A donor in a parabolic wire and a transverse magnetic field

The confinement has ω_x = 1 and ω_z = 1, and B = 0.5 lies along z. In effective atomic units and without spin, H = ½(p + A)² + ½x² + ½z² − 1/r, with A = (0, ½x, 0). Enclose E, the lowest level with even parity under (x, y) → (−x, −y) and odd parity under z → −z, in the 3D continuum.

Bounds, including intermediate ones, are rounded outwards (lower ones down, upper ones up). Gaps and percentages come from the printed numbers.

Expanded, H = H₀ − 1/r with H₀ = ½p² + 0.625x² + ½z² + ½x p_y. Its normal modes have Ω⁴ − 1.25Ω² = 0, or Ω = 0 and 1.118; Ω = 1 along z, with one quantum of 1 for the odd parity. So its spectrum in the sector starts at E₀ ≈ 2.059.

By the diamagnetic inequality in the half-space z > 0, 0.155(p + A)² − 1/r ≥ −0.125/0.31. The rest of H is at least 1.6957, so E ≥ 1.2924. Giving 0.155p² to the attraction puts its level n = 2 at −0.125/0.31. Then H₀ − 0.155p² has Ω⁴ − 0.8625Ω² = 0, or Ω = 0 and 0.92871; Ω = 0.83066 along z, with one quantum of 0.83066 for the odd parity, so it's at least 1.7103. Together, E ≥ 1.3070. From above, the trial function r e^(−λr) with nℓ, m = 2p, 0 has ⟨H⟩ = 0.5λ² − 0.5λ + 3.1875/λ², and λ = 1.7 gives E ≤ 1.6980.

To prove E ≥ ε, show that H − ε has no negative eigenvalue. For a share t of the kinetic energy, write H − ε = [t(p² + λ²)/2 − 1/r] + W. The bracket is diagonal in the Sturmians, which are Coulomb functions with the common exponent λ and ⟨1/r⟩ = 1. Its entries are tλn − 1, with n = radial nodes + ℓ + 1, so only the first few are negative. If W ≥ 0, then W ≥ WP(PWP)⁻¹PW for any projector P (Aronszajn), and with P on a few Sturmians that leaves a finite matrix. For one function φ, with w = ⟨s, Wφ⟩ on each Sturmian s, the determinant changes sign, so that one negative eigenvalue is lifted, if ⟨φ, Wφ⟩ + Σw²/(tλn − 1) < 0. Sturmians left out of a table have w = 0.

Take t = 0.22, λ = 2 and ε = 1.373. Then H₀ − 0.11p² has Ω⁴ − 0.975Ω² = 0, or Ω = 0 and 0.98742; Ω = 0.88318 along z, with one quantum of 0.88318 for the odd parity, so it's at least 1.8184. That is at least ε + tλ²/2 = 1.813, so W ≥ 0. For the single Sturmian φ with nℓ, m = 2p, 0,
  Wφ = [3.12/r − 3.373 + 0.625x² + ½z² + ½x p_y]φ.
The table has each operator's element between s and φ at λ = 1. By scaling, w is their sum with the weights −3.373/2 = −1.6865, 0.625/2³ = 0.078125, 0.5/2³ = 0.0625 and 0.5/2 = 0.25, plus 3.12 for s = φ.
s (nℓ, m) | overlap | x² | z² | x p_y | w | tλn − 1 | w²/(tλn − 1)
2p, 0 | 2 | 3 | 9 | 0 | 0.5439 | −0.12 | −2.465
3p, 0 | −1 | −9/2 | −27/2 | 0 | 0.4912 | 0.32 | 0.7540
4p, 0 | 0 | 9√10/10 | 27√10/10 | 0 | 0.7560 | 0.76 | 0.7520
4f, 2 | 0 | 2√3 | 0 | √3/2 | 0.4871 | 0.76 | 0.3122
4f, 0 | 0 | −6√10/5 | 12√10/5 | 0 | 0.1779 | 0.76 | 0.04164
4f, −2 | 0 | 2√3 | 0 | −√3/2 | 0.05413 | 0.76 | 0.0039
5p, 0 | 0 | −3√5/10 | −9√5/10 | 0 | −0.1782 | 1.2 | 0.02646
5f, 2 | 0 | −√6/2 | 0 | 0 | −0.09568 | 1.2 | 0.007629
5f, 0 | 0 | 3√5/5 | −6√5/5 | 0 | −0.06289 | 1.2 | 0.0033
5f, −2 | 0 | −√6/2 | 0 | 0 | −0.09568 | 1.2 | 0.007629
The last column and ⟨φ, Wφ⟩ = 0.5439 add up to −0.012 < 0. That lifts the bracket's only negative entry, so E ≥ 1.373.

Now P takes all Sturmians with n ≤ N. The upper bound is Rayleigh–Ritz's in the same shells, with its own λ, and both are checked in interval arithmetic.
N | functions | λ | t | lower | upper | gap/binding | seconds, given λ
2 | 1 | 2 | 0.22 | 1.374 | 1.70 | 0.53 | 0.03
3 | 2 | 2.6 | 0.151 | 1.386 | 1.58 | 0.31 | 0.03
4 | 6 | 2.1 | 0.196 | 1.409 | 1.480 | 0.11 | 0.04
6 | 19 | 2.5 | 0.15 | 1.426 | 1.4476 | 0.035 | 0.03
8 | 44 | 2.5 | 0.148 | 1.4370 | 1.4415 | 0.0073 | 0.07
11 | 110 | 2.5 | 0.147 | 1.43944 | 1.44023 | 0.0013 | 0.2
15 | 280 | 3 | 0.11 | 1.439909 | 1.439985 | 1.2e-4 | 0.4
18 | 489 | 3 | 0.11 | 1.4399587 | 1.4399684 | 1.6e-5 | 1
With E₀ ≈ 2.05901699, the binding energy obeys 0.6190485 ≤ E₀ − E ≤ 0.6190583, and relative gaps use its lower end. The earlier lower bounds fall short of the best upper one by 24% (diamagnetic inequality), 21% (shared kinetic energy) and 11% (one-function projection).

Keeping only the lowest angular momenta, at N = 15 and the same λ, with t searched afresh:
max ℓ | its weight in ψ at N = 18 (uncertified) | lower | upper
1 | 0.9126 | 1.388 | 1.55
3 | 0.0758 | 1.423 | 1.460
5 | 0.0098 | 1.4353 | 1.4443
7 | 0.0015 | 1.4384 | 1.4410
9 | 2.6e-4 | 1.43952 | 1.44022

The best Ritz function's moments (uncertified), with the first trial's in brackets, are ⟨1/r⟩ ≈ 0.740 (0.850), ⟨x²⟩ ≈ 0.416 (0.519), ⟨y²⟩ ≈ 1.18 (0.519), ⟨z²⟩ ≈ 1.32 (1.56) and ⟨L_z⟩ ≈ 0.0980 (0).

Other levels, bounded the same way:
sector | level | lower | upper | level − E ≥ | ≤
even m, even in z | 1 | 0.00403 | 0.00404 | −1.43594 | −1.43591
odd m, even in z | 1 | 0.7160 | 0.7179 | −0.7240 | −0.7220
odd m, odd in z | 1 | 1.7778 | 1.7851 | 0.3378 | 0.3452

The sector's lowest level of H + gz² is concave in g, and its slope is the mean ⟨z²⟩. So the chords between lower bounds at ±g and E ≤ 1.4399684 enclose that mean.
g | lower at g | lower at −g | mean ≥ | ≤
0.1 | 1.5662706 | 1.3017867 | 1.26 | 1.39
0.01 | 1.4530691 | 1.4267310 | 1.310 | 1.324
0.002 | 1.4425901 | 1.4373226 | 1.310 | 1.323